Is there a gap in a qutrit chain with the moves 01 ↔ 11 ↔ 22 and 02 ↔ 12?

Each site of an infinite chain has the states |0⟩, |1⟩, |2⟩, and H = Σhᵢ, where hᵢ acts on 2 consecutive sites as P₁ + 3P₂ + P₃, with orthogonal projectors on
P₁: 3|01⟩ − 2|11⟩ + |22⟩
P₂: 2|02⟩ − 3|12⟩
P₃: the span of |10⟩, |20⟩, |21⟩
Bound Δ, the infimum of the positive spectrum over all finite defects and domain walls between zero-energy states.

All bounds are rounded outwards (lower ones down, upper ones up). The percentage width comes from the printed bounds, as does the percentage after “at least”, which is rounded down.

Up to period 3, the repeating pattern on which no term acts is 0.

Upper bounds. H maps a finite defect in such patterns only to other shapes and positions of it, and any positive level among these is at least Δ. A search of hundreds of defects for low levels gave this example:
- …000 122222 000… reaches more than 1000 shapes. Keeping 3, 10, 40, 200, 1000 of them, always adding the narrowest neighbour (widths up to 6, 6, 6, 7, 8), and minimizing ⟨H²⟩/⟨H⟩, which ignores zero modes, gives Δ ≤ 1.64, 1.13, 1.11, 1.10, 1.10.

On 3 sites, h₁+h₂ splits the strings on which it acts into connected classes:
001 011 022 101 111 122 221: [[117,−78,39,0,0,0,0], [−78,169,−26,0,−78,0,39], [39,−26,181,0,0,−252,0], [0,0,0,299,−78,39,0], [0,−78,0,−78,104,−26,−26], [0,0,−252,39,−26,391,0], [0,39,0,0,−26,0,195]]/182, eigenvalues 0, 0.0924, 0.535, 0.991, 1.46, …
002 012 102 112 201 211 222: [[168,−252,0,0,0,0,0], [−252,495,0,−78,0,0,39], [0,0,350,−252,0,0,0], [0,−78,−252,430,0,0,−26], [0,0,0,0,299,−78,39], [0,0,0,0,−78,234,−26], [0,39,0,−26,39,−26,26]]/182, eigenvalues 0.0254, 0.187, 0.763, 1, …
010 110 220: [[23,−6,3], [−6,18,−2], [3,−2,15]]/14, eigenvalues 1 (×2), 2
020 120 (and 2 more with this spectrum): [[25,−18], [−18,40]]/13, eigenvalues 1, 4
100 (and 1 more with this spectrum): 1
210: 2

Lower bounds. Let εₘ be the least nonzero level of m consecutive terms with open ends. Terms more than 1 apart commute, so their products are ≥ 0, and ‖h‖ ≤ 3. Squaring the block and adding its translates, as Knabe did, then gives Δ ≥ (mεₘ − 3)/(m − 1), which no length below makes positive. More flexibly, a semidefinite program makes Σᵢⱼhᵢhⱼ/(m − |i − j|) − γΣhᵢ/m + Y⊗1 − 1⊗Y ≥ 0 on the block, where Y acts on the excited states of m − 1 terms, within each class of strings that they connect. Over all translates Y cancels and only distant products are missing, so H² ≥ γH and Δ ≥ γ.
m | largest matrix | εₘ ≥ | in the class of | unknowns in Y | γ | seconds
2 | 7 | 0.0253 | 002 | 5 | fails (≈ −0.64) | 0.03
3 | 21 | 0.0381 | 0002 | 67 | 0.131 | 0.1
4 | 53 | 0.0694 | 00001 | 520 | 0.322 | 0.4
5 | 159 | 0.0879 | 000002 | 4002 | 0.421 | 21

What mattered at m = 4. Each version of that inequality is limited by a worst block state (uncertified), whose products at distance 0, 1, … add up to about the best γ, in units of its energy. With Y = 0 it has 14, 14, 54, 18% of its energy on successive terms, whereas Y forces equal shares.
version | % of its energy in the leading parts of h | products by distance | γ
Y = 0 | P₁: 69, P₂: 21, P₃: 10 | 1.421, −1.845, 0.139, 0.019 | none
no products beyond distance 1 | P₁: 62, P₃: 20, P₂: 18 | 1.356, −1.454 | none
full | P₁: 64, P₃: 27, P₂: 9 | 1.185, −1.191, 0.266, 0.063 | 0.322

So 0.421 ≤ Δ ≤ 1.10, a width of 62% of the upper bound. The level ε₅ ≤ 0.0880, with 2, 20, 17, 44, 17% of its energy on successive terms, lies at least 79% below Δ: the ends put it inside the bulk gap.